Replacing the long-range repulsion in an acyclic C₁₁H₁₃ radical by a short-range lower bound

The molecule is C₁₁H₁₃, with the SMILES [CH2]C(C=C)=CC=CC(=C)C=C. Its 11 carbons, numbered in that order, have one π orbital each, and the 10 bonds are 1–2–3–4, 5–6–7–8–9, 10–11, 2–5 and 8–10. The Hamiltonian is H = −t Σ hᵢⱼ + U Σ nᵢ↑nᵢ↓ + Σ Vᵢⱼ(nᵢ − 1)(nⱼ − 1), where hᵢⱼ = Σσ (c†ᵢσ cⱼσ + h.c.) hops along a bond. Here t = 2.4 eV and U = 8 eV. The geometry is idealized as flat, with bonds of 1.4 Å and 120° angles; 5–2–3–4, 3–2–5–6, 2–5–6–7, 5–6–7–8, 6–7–8–10 and 7–8–10–11 are trans. The last sum has each pair of atoms once. At r Å apart, Vᵢⱼ is the screened form U/(2√(1 + 0.6117r²)) rounded to 0.01 eV, which at the shortest distances gives 2.70 eV at 1.40 Å, 1.87 eV at 2.42 Å and 1.66 eV at 2.80 Å.

E₀ is the lowest energy of this finite Pariser–Parr–Pople model with 11 π electrons. How much of the repulsion can a short-range model keep, while staying below it as an operator?

Bounds are rounded outwards (lower ones down, upper ones up), and the uniform repulsion W is rounded down. Errors come from the printed numbers.

Up to one-body terms the repulsion is ½Σᵢⱼ Vᵢⱼnᵢnⱼ, with Vᵢᵢ = U. Its rows for inequivalent atoms are:
atom 1: 8.00, 2.70, 1.87, 1.66, 1.87, 1.66, 1.16, 0.98, 1.02, 0.78, 0.68
atom 2: 2.70, 8.00, 2.70, 1.87, 2.70, 1.87, 1.31, 1.02, 0.98, 0.82, 0.69
atom 3: 1.87, 2.70, 8.00, 2.70, 1.87, 1.31, 1.02, 0.82, 0.78, 0.69, 0.59
atom 4: 1.66, 1.87, 2.70, 8.00, 1.31, 1.02, 0.82, 0.69, 0.68, 0.59, 0.52
atom 5: 1.87, 2.70, 1.87, 1.31, 8.00, 2.70, 1.87, 1.31, 1.16, 1.02, 0.82
atom 6: 1.66, 1.87, 1.31, 1.02, 2.70, 8.00, 2.70, 1.87, 1.66, 1.31, 1.02

Put xᵢ = nᵢ − 1, so that Σxᵢ = 0; all eigenvalues below are on such neutral vectors. If V − W is positive semidefinite on them, dropping ½x·(V − W)x can only lower the energy. This is Onsager's argument, and it leaves the repulsion W and a one-body potential. The simpler model's ground state, tried in the full H, also gives an upper bound. A uniform on-site W can be as large as V's least eigenvalue, 4.705 eV, whose charge pattern is (0.21, −0.46, 0.24, −0.13, 0.33, −0.35, 0.33, −0.46, 0.21, 0.24, −0.13). With W = 4.7 eV, the dropped term's mean in H's numerical ground state is spread over V's eigenvectors as follows.

eigenvalue v | ⟨x²⟩ along it | ½(v − 4.7)⟨x²⟩
4.705 | 0.5548 | 0.001
4.725 | 0.5256 | 0.007
4.966 | 0.4927 | 0.066
5.227 | 0.4508 | 0.119
5.648 | 0.4342 | 0.206
5.871 | 0.3149 | 0.184
6.457 | 0.1733 | 0.152
6.839 | 0.1308 | 0.140
8.355 | 0.0844 | 0.154
12.219 | 0.0350 | 0.132

A small semidefinite program then chooses, for each of three ranges, a W that is positive semidefinite on neutral vectors and makes that mean nearly least, and V − W ⪰ 0 is checked exactly after rounding. The table has one entry of each symmetry class where some W isn't 0.

atom or pair | V | W on-site | W up to one bond | W up to two bonds
1 | 8.00 | 5.68 | 5.93 | 5.59
2 | 8.00 | 3.91 | 5.36 | 5.46
3 | 8.00 | 4.96 | 5.80 | 6.33
4 | 8.00 | 5.18 | 6.24 | 6.75
5 | 8.00 | 5.44 | 5.30 | 6.17
6 | 8.00 | 4.19 | 5.43 | 6.06
1–2 | 2.70 | 0 | 0.45 | 0.29
2–3 | 2.70 | 0 | 0.46 | 0.67
2–5 | 2.70 | 0 | 0.41 | 0.67
3–4 | 2.70 | 0 | 0.88 | 1.27
5–6 | 2.70 | 0 | 0.42 | 0.99
1–3 | 1.87 | 0 | 0 | −0.06
2–4 | 1.87 | 0 | 0 | 0.14
2–6 | 1.87 | 0 | 0 | 0.10
3–5 | 1.87 | 0 | 0 | 0.27
5–7 | 1.87 | 0 | 0 | 0.41

Each interacting model's energy is certified by Barta's inequality in Lieb's cone of spin-reflection-positive states, in about 2.8 s. The best determinant found gives −17.217 eV, which is 2.074 eV above the last row's upper bound. Errors are measured from that bound, as shares of this correlation energy.

W | largest eigenvalue of V − W | dropped term's mean in H's state | Σ⟨nᵢ↑nᵢ↓⟩ in the simpler model | E₀ ≥ | E₀ ≤ | lower bound's error
none (Hartree) | 12.22 | 8.672 | 2.69 | −30.935 | −16.153 | 561%
uniform on-site | 7.52 | 1.161 | 1.75 | −20.544 | −19.187 | 60%
on-site | 7.38 | 0.875 | 1.70 | −20.232 | −19.217 | 45%
up to one bond | 5.49 | 0.432 | 1.65 | −19.745 | −19.268 | 22%
up to two bonds | 4.92 | 0.201 | 1.63 | −19.502 | −19.282 | 10%
all of V | 0.00 | 0.000 | 1.60 | −19.292 | −19.291 | –

Cutting V off in the fluctuations x, while keeping the one-body potential, isn't safe. Taking U alone or U and the bonds' Vᵢⱼ as W leaves least eigenvalues of −3.30 and −3.62 eV in V − W, and gives energies of about −15.711 and −19.115 eV, both above E₀.